Proving the ground-state spin of a tetrahedron as a site energy varies

The four sites have one orbital each, and the six bonds are 1–2–3–4, 1–3, 1–4 and 2–4. The Hamiltonian is H = −t Σ hᵢⱼ + U Σ nᵢ↑nᵢ↓, where hᵢⱼ = Σσ (c†ᵢσ cⱼσ + h.c.) hops along a bond. Here t = −1 and U = 4, so energies are in units of |t|.

Let H(λ) be this Hamiltonian with the energy of sites 1 and 2 lowered by λ. E(S) is the finite model's lowest energy with four electrons and total spin S. Which spin is lowest at each point of 1 ≤ λ ≤ 5?

Lower bounds are rounded down (after a tiny safety margin that can shift even round values), intervals where the spin is proved are rounded inwards, and those that contain a crossing outwards. Percentages come from the printed intervals.

Values on a grid prove nothing in between, but each E is a minimum of functions linear in λ, and so is concave. It therefore lies above the chord through any two lower bounds, between their points, and below the straight line ⟨H(λ)⟩ of any one trial state, whose slope is that state's occupation of the shifted sites, with a minus sign. The lower bounds below come from verified Cholesky factorizations (the numbers of multiplets are 20 for S = 0 and 15 for S = 1; 0.08 s in all), and the lines from the lowest state at each point, rounded upwards.

λ | E(0) ≥ | line above E(0) | E(1) ≥ | line above E(1) | other spins ≥
1 | −4.1468 | −2.058 − 2.0886λ | −4.0339 | −1.7608 − 2.273λ | −2.0001
1.6 | −5.4168 | −1.9845 − 2.1451λ | −5.4170 | −1.6743 − 2.3391λ | −3.2001
2 | −6.2827 | −1.9127 − 2.1849λ | −6.3625 | −1.5849 − 2.3887λ | −4.0001
3 | −8.7049 | −0.7365 − 2.656λ | −8.8179 | −1.2482 − 2.5231λ | −6.0001
3.5 | −10.0980 | 0.0902 − 2.9108λ | −10.0962 | −1.0326 − 2.5895λ | −7.0001
5 | −14.8589 | 1.9884 − 3.3694λ | −14.1109 | −0.3495 − 2.7522λ | −10.0001

The lines above E(0) from λ = 3.5 and 5 meet at λ ≈ 4.139119, at a height of −11.9579. The nearest rival chord, under E(1), is at −11.8068 there and clears both ends too, so S = 0 on that whole interval. Between λ = 3.5 and 3, the chord under E(1) minus the line 0.0902 − 2.9108λ above E(0) goes from 0.0014 to −0.1757, which gives S = 0 from 3.5 down to 3.4961. Between λ = 3 and 3.5, the chord under E(0) minus the line −1.2482 − 2.5231λ above E(1) goes from 0.1126 to −0.01895, which gives S = 1 from 3 up to 3.427. The points were chosen one at a time, each near the middle of a long stretch that was still open. Using every interval's chords and the lines from its two ends, they decide this much:

point added | proved | share of the range left open
1 and 5 | S = 0 on (1, 1.26) and (4.13, 5) | 72%
2 | S = 0 on (1, 1.46) and (4.05, 5); S = 1 on (1.69, 2.16) | 53%
3 | S = 0 on (1, 1.46) and (3.97, 5); S = 1 on (1.69, 3.2) | 25%
3.5 | S = 0 on (1, 1.46) and (3.5, 5); S = 1 on (1.69, 3.48) | 6.3%
1.6 | S = 0 on (1, 1.5978) and (3.4961, 5); S = 1 on (1.5998, 3.489) | 0.23%

The singlet and the triplet cross somewhere in 1.5978 ≤ λ ≤ 1.5998. At λ = 1.6 their lines' slopes are −2.1451 and −2.3391, so raising λ favours the triplet. The triplet and the singlet cross somewhere in 3.4890 ≤ λ ≤ 3.4961. At λ = 3.5 their lines' slopes are −2.5895 and −2.9108, so raising λ favours the singlet.